Lowest level of an undecomino with hard, attractive and free walls

A B C D · E
F G H I J K

In the union of these 11 unit squares, a particle has the energy ∫|∇ψ|² + ∮αψ², so that ∂ψ/∂n + αψ = 0 on the boundary. Here α = 0 (free, or Neumann) along the left of AF and the top of ABCD; α = −2 along the bottom of FGHIJK, the top of J and the left of E; and α = ∞ (hard, ψ = 0) on every other wall. Bound the lowest eigenvalue λ, in the continuum, and decide its sign. How does λ respond to a change of one wall?

Bounds are rounded outwards (lower ones down, upper ones up). Gaps come from the printed numbers.

Along a straight run of squares, the energy per unit probability is at least the lowest level of an interval with the same length and end coefficients.

direction | runs | length | α at the ends | level ≥
along x | ABCD | 4 | 0, ∞ | 0.15
along x | E | 1 | −2, ∞ | −3.67
along x | FGHIJK | 6 | 0, ∞ | 0.06
along y | AF, BG, CH, DI | 2 | −2, 0 | −4.01
along y | EK | 2 | −2, ∞ | −4.00
along y | J | 1 | −2, −2 | −5.76

No square's two runs are cheaper than E's, so slicing gives λ ≥ −7.67.

From above, try a piecewise bilinear ψ with these corner values:

 1  1  0  0  0  0  0
 2  2  2  2  0  1  0
20 19 17 14 10  5  0

Summed over A to K, ∫|∇ψ|² = (6 + 16 + 24 + 16 + 4 + 1840 + 1546 + 1116 + 784 + 354 + 94)/6 = 2900/3 and ∫ψ² = (84 + 64 + 48 + 16 + 4 + 5080 + 4372 + 3312 + 1912 + 744 + 124)/36 = 3940/9. The integral of ψ² is 3475/3 where α = −2. So λ ≤ −1215/394 ≤ −3.083.

Hersch's method gives each shared edge its own number p, and adds p∫ψ² over that edge to the energy on one side and −p∫ψ² on the other, which changes nothing in total. Each square then separates into intervals with these Robin coefficients at their ends (α at walls), and λ is at least the lowest square's level. The table gives each interval's two coefficients and its ground state, with rounded constants and coordinates measured within the square, and adds up the exact levels, each rounded down.

square | x ends: ground state | y ends: ground state | level ≥
A | (0, −0.3): cosh(0.577x) | (−1.9, 0): cosh(1.97(1−y)) | −0.34 − 3.90 = −4.24
B | (0.3, −0.5): cosh(0.612x + 0.54) | (−1.9, 0): cosh(1.97(1−y)) | −0.38 − 3.90 = −4.28
C | (0.5, −0.7): cosh(0.767x + 0.78) | (−1.8, 0): cosh(1.88(1−y)) | −0.59 − 3.56 = −4.15
D | (0.7, ∞): sin(1.92(1−x)) | (−2.8, 0): cosh(2.82(1−y)) | 3.68 − 7.96 = −4.28
E | (−2, ∞): sinh(1.92(1−x)) | (−1.2, ∞): sinh(0.790(1−y)) | −3.67 − 0.63 = −4.30
F | (0, −0.3): cosh(0.577x) | (−2, 1.9): cosh(2.00(1−y) + 1.8) | −0.34 − 4.01 = −4.35
G | (0.3, −0.4): cosh(0.477x + 0.74) | (−2, 1.9): cosh(2.00(1−y) + 1.8) | −0.23 − 4.01 = −4.24
H | (0.4, −0.5): cosh(0.557x + 0.90) | (−2, 1.8): cosh(2.00(1−y) + 1.5) | −0.32 − 4.02 = −4.34
I | (0.5, −0.6): cosh(0.643x + 1.0) | (−2, 2.8): sinh(1.99(1−y) + 0.89) | −0.42 − 3.95 = −4.37
J | (0.6, 1): cos(1.18x − 0.47) | (−2, −2): cosh(2.40y − 1.2) | 1.38 − 5.76 = −4.38
K | (−1, ∞): (1−x) | (−2, 1.2): cosh(2.02(1−y) + 0.68) | −4.08

Hence λ ≥ −4.38, set by J. Subdividing tightens this. Each row below uses the optimal p on its grid for the lower bound, and Rayleigh–Ritz with piecewise biquadratic functions for the upper one. The best trial state's kinetic energy is 3.92. Graded parts grow as 1:3:5:… from both ends.

parts per side | numbers p | functions | lower | upper | gap/kinetic energy | time
1 | 13 | 53 | −4.33 | −3.91 | 11% | 9 ms
2 equal | 70 | 195 | −4.15 | −3.98 | 4.3% | 20 ms
4 graded | 316 | 743 | −4.070 | −4.011 | 1.5% | 40 ms
8 graded | 1336 | 2895 | −4.044 | −4.020 | 0.61% | 0.1 s
16 graded | 5488 | 11423 | −4.0333 | −4.0243 | 0.23% | 0.7 s

The attraction pulls λ below zero, which the bilinear trial state is the first to prove.

With a single wall changed, the same two methods give these enclosures of λ, for seven of the eight walls.

wall | α | lower | upper
top of ABCD | 0 → ∞ | −4.031 | −4.017
left of AF | 0 → ∞ | −3.969 | −3.946
top of E | ∞ → 0 | −4.052 | −4.037
bottom of FGHIJK | −2 → 0 | −1.024 | −0.954
top of J | −2 → 0 | −3.939 | −3.937
right of D | ∞ → 0 | −4.109 | −4.106
right of EK | ∞ → 0 | −4.309 | −4.292